Closed-form bounds for a C₂₀H₁₄ hydrocarbon with four hexagons in the Hubbard model

The molecule is C₂₀H₁₄, with the SMILES c1ccc(-c2cc3ccccc3c3ccccc23)cc1. Its 20 carbons, numbered in that order, have one π orbital each, and the 23 bonds are 1–2–…–18, 19–20, 1–20, 4–19, 5–18, 7–12 and 13–18. The Hamiltonian is H = −t Σ hᵢⱼ + U Σ nᵢ↑nᵢ↓, where hᵢⱼ = Σσ (c†ᵢσ cⱼσ + h.c.) hops along a bond. Here t = 1 and U = 3, so energies are in units of t.

We bracket E₀, the lowest energy of this finite lattice model with 20 π electrons, from the bond graph and its spectrum. Working figures are rounded, while bounds come from interval arithmetic.

Bounds are rounded outwards (lower ones down, upper ones up), and working figures to the nearest. Gaps and percentages come from the printed bounds.

The graph is bipartite, with the 10 atoms 1, 3, 5, 7, 9, 11, 13, 15, 17 and 19 on one sublattice and 10 on the other, so by Lieb's theorem the ground state has spin 0. Its adjacency matrix A has no zero eigenvalues, and the eigenvalues are ±x, where y = x² solves y¹⁰ − 23y⁹ + 221y⁸ − … + 100 = 0. So x = 2.49864, 2.11659, 1.94025, 1.59179, 1.31257, 1.18655, 1 (twice), 0.76309 and 0.51514. Dropping the repulsion gives E₀ ≥ −2Σx ≥ −27.850.

Langer and Mattis's bound splits H − 15 by spin, into two copies of Tσ + 0.75Σsᵢ(nᵢσ − ½), where Tσ is one spin's hopping and sᵢ = 2nᵢ,−σ − 1 = ±1 is conserved. With s the diagonal matrix of those signs, each is at least −½tr√(A² + 0.5625 − 0.75(As + sA)). Changing sign on one sublattice reverses only the last term, so by concavity it can be dropped:
E₀ ≥ 15 − tr√(A² + 0.5625) ≈ 15 − 2(2.6088 + 2.2455 + 2.0802 + 1.7596 + 1.5117 + 1.4037 + 2×1.2500 + 1.0700 + 0.9099) = −17.1788, and the certified bound is E₀ ≥ −17.179.

Counting closed walks avoids the eigenvalues. From tr A² = 46, Jensen's inequality gives E₀ ≥ 15 − 20√(23/10 + 0.5625) ≥ −18.838. The graph has 23 bonds, 32 two-bond paths, 46 three-bond paths, six three-armed stars and four 6-cycles, so tr A⁴ = 2×23 + 4×32 = 174 and tr A⁶ = 2×23 + 12×32 + 6×46 + 12×6 + 12×4 = 826. The Gauss rule with these moments of y = x² has nodes at the roots of 341y² − 2129y + 1930, 1.1005 and 5.1429, with weights 14.0654 and 5.9346. It can only overestimate √(y + 0.5625), whose fourth derivative is negative, so E₀ ≥ −17.314, which recovers 92% of the 1.659 that Jensen lost.

For upper bounds, let the two spins fill the negative levels of −A with opposite staggered potentials ±Δ. At Δ = 0.8, with ω = √(x² + Δ²), each eigenvalue ±x contributes −x²/ω to the hopping energy and Δ/ω to the total staggered moment.

x | eigenvalues | ω | x²/ω | Δ/ω
2.49864 | 2 | 2.62359 | 2.37964 | 0.30493
2.11659 | 2 | 2.26273 | 1.97989 | 0.35356
1.94025 | 2 | 2.09871 | 1.79375 | 0.38119
1.59179 | 2 | 1.78151 | 1.42227 | 0.44906
1.31257 | 2 | 1.53715 | 1.12080 | 0.52044
1.18655 | 2 | 1.43105 | 0.98382 | 0.55903
1.00000 | 4 | 1.28062 | 0.78087 | 0.62470
0.76309 | 2 | 1.10558 | 0.52670 | 0.72360
0.51514 | 2 | 0.95151 | 0.27889 | 0.84077

The hopping energy is −24.09500, and the moment per atom is m = 0.538198. Each atom's double occupancy is (1 − mᵢ²)/4, and uneven moments only lower the total, so this spin-density wave's repulsion is at most 15(1 − m²) ≈ 10.65514, and E₀ ≤ −13.439. A self-consistent unrestricted determinant reaches −13.464, with |n↑ − n↓| = 0.62 (6), 0.59 (8), 0.58 (3, 11, 14, 17, 19), 0.57 (1, 9, 10), 0.56 (2, 15, 16, 20), 0.51 (5), 0.48 (4, 12), 0.47 (13, 18) and 0.46 (7) on the atoms in brackets.

The free determinant Φ can also be mixed with Σ(nᵢ↑ − ½)(nᵢ↓ − ½)Φ. Φ's bond orders pᵢⱼ = (sign A)ᵢⱼ are 0.659 (1–2), 0.678 (2–3), 0.613 (3–4), 0.385 (4–5), 0.714 (5–6), 0.466 (5–18), 0.520 (6–7), 0.571 (7–8), 0.537 (7–12), 0.707 (8–9), 0.622 (9–10), 0.699 (10–11), 0.593 (11–12), 0.456 (12–13), 0.590 (13–14), 0.548 (13–18), 0.701 (14–15), 0.625 (15–16), 0.703 (16–17) and 0.586 (17–18) up to symmetry. Before rounding, they have Σp⁴ = 3.5390 over all pairs and Σp³ = 5.4077 over bonds. By Wick's theorem the new state has norm² v = (20 + 2×3.5390)/16 = 1.6924, and lies (27.8492 + 2×5.4077)/(4v) = 5.7115 above Φ. This two-state mixture has about −12.8492 + 2.85575 − √(2.85575² + 9v), and gives E₀ ≤ −14.829.

A product of singlets puts the six-electron ground state on the hexagons {1, 2, 3, 4, 19, 20}, {7, 8, 9, 10, 11, 12} and {13, 14, 15, 16, 17, 18} (at most −4.4333 each) and the two-electron one on 5–6 (1.5 − √6.25 = −1.0000). The other four bonds average to zero, so E₀ ≤ −14.299.

With the two-state mixture, −17.179 ≤ E₀ ≤ −14.829, a gap of 16% of that state's binding energy from separate atoms. Redoing the closed-form constructions at other U, with Δ retuned (to 0, the free determinant, for U ≤ 2), gives:

U | E₀ ≥ | ≤ spin-density wave | ≤ two-state mixture | ≤ product of singlets | gap to the best of these
0.5 | −25.488 | −25.349 | −25.422 | −23.591 | 0.26%
1 | −23.392 | −22.849 | −23.131 | −21.364 | 1.1%
2 | −19.908 | −17.849 | −18.856 | −17.464 | 5.6%
4 | −15.016 | −10.607 | −10.929 | −11.834 | 27%
8 | −9.702 | −5.623 | 4.215 | −6.616 | 47%
16 | −5.453 | −2.858 | 33.997 | −3.427 | 59%